Entropy of the lattice gas with at most two particles to a bond on the bilayer kagome lattice

The infinite bilayer kagome lattice has sites A to F in each cell (x,y). The bonds are A–B, A–C, A–C(−1,0), A–E, A–E(0,−1), B–D, B–D(−1,0), B–F, B–F(0,−1), C–D, C–E, C–E(1,−1), D–F, D–F(1,−1), E–F and their translates, where a bare letter means cell 0. Each site holds n = 0 to 2 particles, and cᵢⱼ is 1 if nᵢ + nⱼ > 2 and otherwise 0. The Boltzmann weight has a factor (1 − cᵢⱼ) for each bond. Z sums these weights on a box of N sites with free boundaries. Bound p = lim (ln Z)/N, the entropy per site.

Bounds are rounded outwards (lower ones down, upper ones up), and the gaps between them come from the printed numbers.

Give the states 0, 1, 2 independent probabilities (1/2, 1/2, 0) on every site, which breaks no exclusion. No state has an entropy above p, so p ≥ 0.6931.

Order the sites by y, then x, then letter, and write the weight as a product of one factor W per site, which depends on that site and on a few earlier ones, its shield. Summing over the last site turns its W into a number R(shield), and so on backwards, so each site multiplies Z by between min R and max R. Moving a positive factor from some sites in one W to their translates in another leaves p unchanged, and can make R more even. Each site is numbered 0, and its shield 1, 2, … is the first k of its list, but always includes those before the semicolon, with which it interacts.
A: C(−1,0), E(0,−1); E(1,−1), D(−1,0), F(0,−1), F(1,−1), E(−1,0)
B: A, D(−1,0), F(0,−1); F(1,−1), E(1,−1), F(−1,0), F(2,−1)
C: A, E(1,−1); B, F(1,−1), E(2,−1), F(2,−1), E(−1,0)
D: C, B, F(1,−1); F(2,−1), A, E(1,−1), E(2,−1)
E: C, A; D, B, E(−1,0), F(−1,0), E(2,−1)
F: E, D, B; F(−1,0), E(−1,0), F(2,−1), F(−2,0)
States that break an exclusion within the shield cannot occur, and are left out.

With nothing moved, only the sites that interact with site 0 matter.
A: With the exclusion already obeyed on 1–2, W = (1 − c₀₁)(1 − c₀₂), so R(00) = 3, R(01) = R(10) = R(11) = 2, R(02) = R(20) = 1.
B: With the exclusion already obeyed on 2–3, W = (1 − c₀₁)(1 − c₀₂)(1 − c₀₃), so R(000) = 3, R(001) = R(010) = R(011) = R(100) = R(101) = R(110) = R(111) = 2, and otherwise R = 1.
C: W = (1 − c₀₁)(1 − c₀₂), so R(00) = 3, R(01) = R(10) = R(11) = 2, and otherwise R = 1.
D: W = (1 − c₀₁)(1 − c₀₂)(1 − c₀₃), so R(000) = 3, R(001) = R(010) = R(011) = R(100) = R(101) = R(110) = R(111) = 2, and otherwise R = 1.
E: With the exclusion already obeyed on 1–2, W = (1 − c₀₁)(1 − c₀₂), so R(00) = 3, R(01) = R(10) = R(11) = 2, R(02) = R(20) = 1.
F: With the exclusion already obeyed on 2–3, W = (1 − c₀₁)(1 − c₀₂)(1 − c₀₃), so R(000) = 3, R(001) = R(010) = R(011) = R(100) = R(101) = R(110) = R(111) = 2, and otherwise R = 1.
Hence 1 × 1 × 1 × 1 × 1 × 1 ≤ e^(6p) ≤ 3 × 3 × 3 × 3 × 3 × 3, and 0.000 ≤ p ≤ 1.099.

At k = 2, move factors from 2 of B to 0 of D; 3 of F to 0 of B; 2 of F to 0 of D; 1 of A to 0 of C; 2 of A to 0 of E; 2 of E to 0 of A; 1 of E to 0 of C; 1 of F to 0 of E and 2,3 of F to 0,2 of D.
A: With the exclusion already obeyed on 1–2, W = (1 − c₀₁)(1 − c₀₂) · (5/4)^(n₁² + n₂²) · (5/6)^(n₀²), so R(00) = 1 + 0.8333 + 0.4823 ≈ 2.316, R(01) = R(10) = 1.250 + 1.042 = 2.292, R(02) = R(20) = 2.441, R(11) = 1.563 + 1.302 = 2.865.
B: With the exclusion already obeyed on 2–3, W = (1 − c₀₁)(1 − c₀₂)(1 − c₀₃) · (4/3)^(−n₀ + n₂), so R(000) = 1 + 3/4 + 9/16 = 37/16, R(001) = R(100) = R(101) = 1 + 3/4 = 7/4, R(010) = R(011) = R(110) = R(111) = 4/3 + 1 = 7/3, R(020) = R(120) = R(220) = 16/9, R(210) = R(211) = 4/3, and otherwise R = 1.
C: W = (1 − c₀₁)(1 − c₀₂) · (4/5)^(n₀²) · (5/6)^(n₀²), so R(00) = 1 + 2/3 + 16/81 = 151/81, R(01) = R(10) = R(11) = 1 + 2/3 = 5/3, and otherwise R = 1.
D: W = (1 − c₀₁)(1 − c₀₂)(1 − c₀₃) · (3/4)^(2n₀ − n₀n₂), so R(000) = 1 + 9/16 + 81/256 = 481/256, R(001) = R(100) = R(101) = 1 + 9/16 = 25/16, R(010) = R(011) = R(110) = R(111) = 1 + 3/4 = 7/4, and otherwise R = 1.
E: With the exclusion already obeyed on 1–2, W = (1 − c₀₁)(1 − c₀₂) · (4/5)^(n₀²) · (6/5)^(n₁² + n₂²) · (6/7)^(n₀²), so R(00) = 1 + 0.686 + 0.221 = 1.907, R(01) = R(10) = 1.200 + 0.823 = 2.023, R(02) = R(20) = 2.074, R(11) = 1.440 + 0.987 = 2.427.
F: With the exclusion already obeyed on 2–3, W = (1 − c₀₁)(1 − c₀₂)(1 − c₀₃) · (4/3)^(n₂ − n₂n₃ + n₃) · (7/6)^(n₁²), so R(000) = 3.000, R(001) = R(010) = R(011) = 2.667, R(002) = R(020) = 1.778, R(100) = 2.333, R(101) = R(110) = R(111) = 3.111, R(102) = R(120) = 2.074, R(200) = 1.853, R(201) = R(210) = R(211) = 2.470, R(202) = R(220) = 3.294.
Hence, rounding outwards, 2.291 × 1 × 1 × 1 × 1.906 × 1.777 ≤ e^(6p) ≤ 2.865 × 7/3 × 151/81 × 481/256 × 2.428 × 3.294, and 0.341 ≤ p ≤ 0.873.

Next, arbitrary moved factors are optimized for each side separately, the lower one by a local search. The upper bound is then the Markov entropy decomposition, which replaces the entropy per site by that of a site given its shield. Gaps are relative to Δ ≈ 0.711, the midpoint of the best bounds.
k | shield states | p ≥ | p ≤ | gap/Δ | time
2 | 84 | 0.698 | 0.743 | 6.3% | 0.2 s
3 | 113 | 0.701 | 0.730 | 4.1% | 0.4 s
4 | 293 | 0.706 | 0.718 | 1.7% | 0.4 s
5 | 606 | 0.7097 | 0.7122 | 0.35% | 0.6 s
6 | 1,314 | 0.71030 | 0.71127 | 0.14% | 3 s
7 | 3,642 | 0.71049 | 0.71090 | 0.058% | 11 s

The Bethe approximation, 0.71077, is not excluded by the bounds. At k = 4, the upper bound is 1.099 with nothing moved, 0.765 with one-site factors, 0.723 with pairs and 0.718 with triples, as with all factors.

The local distribution that attains the k = 7 upper bound has, uncertified, ⟨nᵢ⟩ = 0.484, against 0.500 in the product state. With an added weight w^(nᵢ) for each site, the bounds on p are these.
w | product state ≥ | k = 4 ≥ | k = 4 ≤
4/5 | 0.587 | 0.6051 | 0.6145
7/8 | 0.628 | 0.644 | 0.655
10/11 | 0.646 | 0.661 | 0.673
1 | 0.693 | 0.706 | 0.718
11/10 | 0.741 | 0.753 | 0.766
8/7 | 0.761 | 0.773 | 0.785
5/4 | 0.810 | 0.820 | 0.832